Two electrons in a double well, in one dimension

Two electrons (ħ = m = 1) move in the continuum on the whole line, in the potential v(x) = −4/cosh²(x + 1.5) − 3/cosh²(x − 1.5). They have the softened Coulomb repulsion w(r) = 1/√(r² + 1). E is the lowest singlet, and E′ the lowest triplet.

Bounds, including those on v and orbital energies, are rounded outwards (lower ones down, upper ones up). Tabulated gaps come from the printed numbers.

Cutting the line at ±6 with Neumann conditions can only lower E, and v ≥ −0.002 outside. With one or two electrons out there, their repulsion dropped and the rest bounded as below, the energy is at least −2.868 − 0.002 = −2.870 or −2 × 0.002 = −0.004. So a lower bound for |x| < 6 holds on the whole line, up to −2.870.

Inside the cuts, orbitals 1 to 5 have energies of at least −2.868, −2.081, −1.099, −0.486, −0.033. Dropping w gives E ≥ −2 × 2.868 = −5.736.

A preliminary trial state gives E ≤ −4.89. Bazley's inequality w ≥ P[P(w + c)⁻¹P]⁻¹P − c holds for any projection P and shift c > 0. If P keeps the orbital products with energy under the cutoff −4.89 + c, all others stay at or above −4.89, and a finite matrix gives the bound. For the orbitals (1,1) alone, ⟨w⟩ ≈ 0.850 would become 1/0.6517 − 0.7 ≈ 0.834 at c = 0.7. The cutoff −4.19 keeps (1,1) and (1,2), where 1/(w + 0.7) ≈ [[0.652, −0.026], [−0.026, 0.954]]. From unrounded entries and orbital energies, H becomes [[−4.899, 0.042], [0.042, −4.598]], which gives −4.905. The best trial state's main configurations in the first eight orbitals have these uncertified weights.
orbitals | energy | in that matrix's lowest state | in the best trial state (hard-wall orbitals)
(1,1) | −2 × 2.868 = −5.736 | 0.9812 | 0.9774
(1,2) | −2.868 − 2.081 = −4.949 | 0.0188 | 0.0207
(1,4) | −2.868 − 0.486 = −3.354 | left out | 0.0005
(3,3) | −2 × 1.099 = −2.198 | left out | 0.0004
(1,5) | −2.868 − 0.033 = −2.901 | left out | 0.0004
all others | – | under 0.0005 | 0.0006

Rayleigh–Ritz with walls at ±6 gives upper bounds, and gaps are relative to w's effect, 0.839.
c | cutoff | Neumann states | lower | upper | gap | time
0.7 | −4.19 | 2 | −4.905 | −4.891 | 1.7% | 20 ms
2 | −2.89 | 7 | −4.8987 | −4.8930 | 0.68% | 30 ms
5 | 0.11 | 33 | −4.89712 | −4.89675 | 0.044% | 30 ms
10 | 5.11 | 98 | −4.897027 | −4.896995 | 0.0038% | 30 ms
30 | 25.11 | 338 | −4.8970210 | −4.8970188 | 0.00026% | 0.11 s
So −4.8970210 ≤ E ≤ −4.8970188. Even without w, the enclosures of the orbital energies would leave a gap of 1.2×10⁻⁶. Removing one electron leaves one electron in [−2.86757, −2.86756], costing 2.0294488 to 2.0294610.

The same method encloses the other state.
state | bound without w (inside the cuts) | main orbitals and weight | lower | upper | minus E
lowest triplet | −4.949 | (1,2), over 99% | −4.6052875 | −4.6052799 | [0.2917313, 0.2917411]

Other repulsions give:
w | E | E′ − E
0.1/√(r² + 1) | [−5.65018, −5.65017] | [0.73725, 0.73728]
0.25/√(r² + 1) | [−5.52308, −5.52307] | [0.66211, 0.66214]
0.5/√(r² + 1) | [−5.31228, −5.31227] | [0.53727, 0.53729]
1.5/√(r² + 1) | [−4.51820, −4.51819] | [0.07999, 0.08001]